28 strictly correlated electrons in a dome-shaped dot with a Gaussian core

In the continuous plane, 28 electrons have a density ρ that is the sum of a part ∝ exp(−r²), holding 2, and a part ∝ (1 − r²/100) for r < 10, holding 26. Pairs at distance d repel with w = 1/d. V is the least mean repulsion of any plan, a joint distribution of the 28 positions with density ρ.

Bounds on V are rounded outwards (lower ones down, upper ones up), and percentages come from the printed numbers unless stated otherwise.

A first bound uses only ∫r²ρ = 2·1 + 26·(100/3) = 2606/3. As Σ_{i<j} d² = 28Σ|r_i|² − |Σr_i|², the mean d² of the 378 pairs is at most (2/27)·(2606/3) ≈ 64.3, and since w is falling and convex in d², V is at least 378 times w at that d²: V ≥ 47.1.

Upper bounds. The mean number N(r) within r is 1, 2, … at r = 0.688, 1.09, 1.53, 2.00, 2.44, 2.83, 3.18, 3.51, 3.81, 4.10, 4.37, 4.64, 4.90, 5.16, 5.41, 5.66, 5.91, 6.16, 6.42, 6.67, 6.94, 7.21, 7.49, 7.80, 8.13, 8.50, 8.97. Cut ρ into 2800 thin annuli of equal weight, deal them into 100 equally likely configurations, optimize each one's angles and rotate it at random. Placing electrons at N(r) = t, 1 + t, 2 + t, … for 0 < t < 1 gives V ≤ 66.764, the zigzag t, 2 − t, 2 + t, 4 − t, 4 + t, … gives 66.705, and annealing the deal gives 66.630 (21 s).

Lower bounds. Suppose w ≥ g = u(r) + u(r′) + Σ_{l≤L} K_l(r, r′) cos lθ at all radii and mutual angles θ, where each kernel K_l is positive semidefinite. Summed over all pairs and self-pairs, its term is a sum of squared multipole moments, which average at least those of ρ (zero for l > 0). So V ≥ 27∫ρu + ½∬ρρK₀ − ½Σ∫ρK_l(r, r). A semidefinite program finds g in 22 radial splines, and interval arithmetic checks it everywhere, lowering it slightly where needed. Gaps to the best plan are relative to its repulsion:
L | unknowns | V ≥ | gap | time | g at r = r′ = 5.2
0 | 253 | 44.649 | 33% | 5 s | 0.096
1 | 506 | 56.897 | 15% | 8 s | 0.136 + 0.062 cos θ
2 | 759 | 61.744 | 7.3% | 9 s | 0.160 + 0.098 cos θ + 0.034 cos 2θ
3 | 1012 | 64.056 | 3.9% | 10 s | 0.176 + 0.123 cos θ + 0.055 cos 2θ + 0.021 cos 3θ
4 | 1265 | 65.257 | 2.1% | 12 s | 0.188 + 0.142 cos θ + 0.071 cos 2θ + 0.034 cos 3θ + 0.013 cos 4θ
6 | 1771 | 66.248 | 0.57% | 20 s | 0.204 + 0.168 cos θ + 0.093 cos 2θ + 0.053 cos 3θ + 0.029 cos 4θ + 0.014 cos 5θ + 0.005 cos 6θ
8 | 2277 | 66.527 | 0.15% | 26 s | 0.212 + 0.182 cos θ + 0.105 cos 2θ + 0.063 cos 3θ + 0.037 cos 4θ + 0.021 cos 5θ + 0.011 cos 6θ + 0.005 cos 7θ + 0.002 cos 8θ
12 | 3289 | 66.575 | 0.083% | 49 s | 0.215 + 0.187 cos θ + 0.110 cos 2θ + 0.068 cos 3θ + 0.041 cos 4θ + 0.025 cos 5θ + 0.014 cos 6θ + 0.007 cos 7θ + 0.003 cos 8θ + 0.001 cos 9θ
Terms of g under 0.0005 in size are left out.

So 66.575 ≤ V ≤ 66.630. What follows is uncertified. In the best plan, multipole fluctuations account for 2% of the unrounded gap (l = 0), 3% (l = 1), 3% (l = 2), 2% (l = 3) and 2% (l = 4). The rest is any other l, w − g on the plan's pairs, and discretization.

The bound's derivative approximates the Kantorovich potential v = δV/δρ; a trap −v would balance the repulsion. The last three columns are averages over the best plan, for an electron at r and for the count within r:
r | N(r) | ρ | v − v(9.6) | r² × outward force | distance to nearest neighbour | count's variance
0.29 | 0.21 | 0.75 | 4.84 | 0.03 | 1.3 | 0.2
0.51 | 0.59 | 0.66 | 4.72 | 0.16 | 1.4 | 0.2
1.8 | 3.58 | 0.19 | 3.74 | 2.22 | 1.6 | 0.4
3 | 6.47 | 0.15 | 3.04 | 4.52 | 2.3 | 0.9
4 | 9.65 | 0.14 | 2.56 | 7.57 | 2.7 | 1.1
4.8 | 12.60 | 0.13 | 2.18 | 10.94 | 2.7 | 0.5
5.5 | 15.35 | 0.12 | 1.84 | 15.01 | 2.8 | 2.2
6.3 | 18.54 | 0.10 | 1.44 | 20.12 | 2.9 | 0.5
7.1 | 21.61 | 0.082 | 1.04 | 24.80 | 3.2 | 0.9
7.9 | 24.33 | 0.062 | 0.666 | 27.56 | 3.4 | 0.6
9.2 | 27.39 | 0.025 | 0.141 | 29.91 | 3.9 | 0.5
9.6 | 27.84 | 0.013 | 0 | 30.13 | 4.2 | 0.1

How closely the rounded series for g follow w at r = r′ = 5.2 (rounded and not yet lowered, they can slightly exceed it):
θ | w | L = 1 | L = 2 | L = 4 | L = 12
15° | 0.737 | 0.196 | 0.284 | 0.417 | 0.562
30° | 0.372 | 0.190 | 0.262 | 0.340 | 0.368
45° | 0.251 | 0.180 | 0.229 | 0.251 | 0.249
60° | 0.192 | 0.167 | 0.192 | 0.183 | 0.193
75° | 0.158 | 0.152 | 0.156 | 0.146 | 0.157
90° | 0.136 | 0.136 | 0.126 | 0.130 | 0.135
105° | 0.121 | 0.120 | 0.105 | 0.120 | 0.120
120° | 0.111 | 0.105 | 0.094 | 0.109 | 0.112
150° | 0.100 | 0.082 | 0.092 | 0.094 | 0.100
180° | 0.096 | 0.074 | 0.096 | 0.096 | 0.095

Each program's dual is a relaxed pair distribution. In any plan 28 + 2⟨Σ_{i<j} cos lθ⟩ is a mean square, but these distributions need to keep it nonnegative only for l ≤ L:
l | L = 1 | L = 2 | L = 4 | L = 12 | plan
1 | 0.2 | 0.1 | 0.2 | 0.1 | 0.1
2 | −718 | 1.4 | 0.6 | 1.0 | 1.1
3 | 106 | −690 | 3 | 2.0 | 1.5
4 | 753 | 124 | 3 | 3 | 4
5 | −97 | 77 | −572 | 11 | 6
6 | −665 | 693 | 153 | 5 | 8